The vertical singlet–triplet gap of divinylamine, by partitioning

Divinylamine, C₄H₇N, is the planar all-trans zigzag CH₂–CH–NH–CH–CH₂, numbered 1 to 5 in that order. Its chain bonds lie in the yz plane at ±30° to +y, with the even atoms towards +z, and all its angles are 120°. Its bonds, and their symmetric copies, are C1–C2 = 1.35, C2–N3 = 1.39, C–H = 1.09 and N–H = 1.01 Å. Ĥ is the Coulomb Hamiltonian of 6 π electrons (32 more are frozen) in 5 orbitals: π₁² π₂² π₃² of Hartree–Fock (RHF) in cc-pVDZ, and the 2 virtual π combinations closest to the STO-3G space. Its rounded integrals define a finite-basis problem, not the continuum one. Energies are in mEh, with totals counted from E(RHF) = −209.957 Eh. The Fock levels are π₁ −544 (58% on N3), π₂ −378 (26% each on C1 and C5), π₃ −279, π₄ 274 (26% each on C2 and C4) and π₅ 342 (27% each on C2 and C4). Percentages are uncertified weights of orbitals on atoms and, below, of vectors in excitations i → a of the RHF determinant (only the largest are listed). The active orbitals are then relaxed to minimize the mean energy of the two states below (CASSCF), and keep their names.

Bound G = E(triplet) − E(singlet) between the lowest states of each spin in these orbitals (labels in C₂v), from growing sets of perturbatively selected configurations. Bounds are rounded outwards. Widths are taken from the printed bounds; other table entries, intermediate steps and diagnostics use unrounded values.

As an exception, the bounds on G come from the printed bounds on the two energies. The Ritz bound U is rounded up.

Each set starts from the heaviest configuration in its spin's lowest state, as found by an untimed diagonalization. The kept configurations give a Ritz bound U, with residual r. Replacing Ĥ's block among the others by anything smaller gives a lower bound, as a small Schur complement. Two choices are a flat floor q, and a scaled diagonal U + κ(D − U), with D each configuration's mean energy. The best q and κ are found from that whole block, and proved by Cholesky factorizations. For small r, the scaled bound is usually about U − e₂/κ, where e₂ = Σr²/(D − U) is the second-order correction.

The singlet (28 ¹A₁ states) starts from RHF's occupations. Its largest second-order terms are 13.4 (π₂ π₃ → π₄ π₅), 6.64 (π₂² → π₄²) and 5.68 (π₃² → π₅²). With a residual norm of 178.73 and q = 233, the flat bound is 117.56 − √(115.44² + 178.73²) ≈ −95.3.
kept | ms | U | ‖r‖ | q | flat bound | e₂ | κ | scaled bound | state that limits κ
1 | 5 | 2.2 | 179 | 233 | −95.3 | 42.4 | 0.37 | −84.7 | 23% π₃² → π₄²
3 | 4 | −9.3 | 176 | 286 | −114.5 | 42.8 | 0.52 | −97.5 | 26% π₃² → π₄²
4 | 4 | −20.1 | 150 | 319 | −89.7 | 27.3 | 0.55 | −75.5 | 20% π₂² → π₅²
6 | 4 | −32.8 | 113 | 321 | −67.6 | 14.0 | 0.63 | −55.6 | 24% π₃ → π₅
9 | 4 | −42.3 | 81.4 | 324 | −62.9 | 6.34 | 0.65 | −53.0 | 34% π₃ → π₅
13 | 4 | −47.4 | 44.9 | 386 | −52.6 | 1.80 | 0.71 | −50.2 | 17% π₁ π₂ π₃ → π₄ π₅²
With 9 kept, the scaled bound is 3.7 under the uncertified −49.340, and the flat one 14. Plain U − e₂ is no bound: with 1 kept it gives −40.2, above that −49.340.

The triplet (24 ³B₂ states) starts from π₃ → π₄. Its largest second-order terms are 78.6 (π₂ → π₅), 5.51 (π₂ π₃² → π₄² π₅) and 5.16 (π₁ π₃ → π₄ π₅). With a residual norm of 173.14 and q = 239, the flat bound is 214.17 − √(24.83² + 173.14²) ≈ 39.2.
kept | ms | U | ‖r‖ | q | flat bound | e₂ | κ | scaled bound | state that limits κ
1 | 4 | 189.4 | 173 | 239 | 39.2 | 110 | 0.18 | 48.0 | 33% π₂ → π₅
2 | 5 | 132.3 | 139 | 280 | 48.2 | 30.1 | 0.36 | 67.7 | 26% π₂ π₃ → π₄²
3 | 4 | 125.5 | 129 | 284 | 52.9 | 22.4 | 0.38 | 75.5 | 28% π₂ π₃ → π₄²
5 | 4 | 107.4 | 78.6 | 285 | 76.4 | 7.16 | 0.40 | 89.4 | 28% π₂ π₃ → π₄²
8 | 4 | 104.3 | 63.0 | 285 | 81.3 | 4.75 | 0.41 | 91.8 | 28% π₂ π₃ → π₄²
11 | 4 | 102.9 | 53.6 | 299 | 86.3 | 3.11 | 0.46 | 95.5 | 32% π₂ π₃ → π₄²
With 8 kept, the scaled bound is 7.3 under the uncertified 99.093, and the flat one 18. Plain U − e₂ is no bound: with 2 kept it gives 102.2, above that 99.093. Ignoring the signs outside the kept 8, as Gershgorin's discs do, would cut κ from 0.41 to 0.20.

Factorizations show that no other symmetry of either spin in this space falls below its bound. Row by row, with the better lower bound, G lies in [45.8, 274.1], [77.0, 229.8], [95.6, 201.0], [122.2, 163.0], [134.1, 157.3] and [142.9, 153.1]. The last is [3.88, 4.17] eV, with a width of 6.9% of the uncertified |G| = 148.4 mEh. In this space the singlet is lower, as row 1 is the first to show.

Varying C2–N3, with new orbitals and about 45% kept:
C2–N3 | singlet | energy | triplet | energy | G
1.20 Å | ¹A₁, 93% RHF's occupations | [39.5, 41.9] | ³B₂, 85% π₃ → π₄ | [175.0, 180.5] | [133.1, 141.0]
1.39 Å | ¹A₁, 92% RHF's occupations | [−50.2, −47.4] | ³B₂, 72% π₃ → π₄ | [95.5, 102.9] | [142.9, 153.1]
1.50 Å | ¹A₁, 91% RHF's occupations | [−33.3, −30.3] | ³B₂, 63% π₃ → π₄ | [116.7, 124.3] | [147.0, 157.6]
1.70 Å | ¹A₁, 91% RHF's occupations | [45.5, 49.1] | ³B₂, 49% π₃ → π₄ | [203.5, 205.2] | [154.4, 159.7]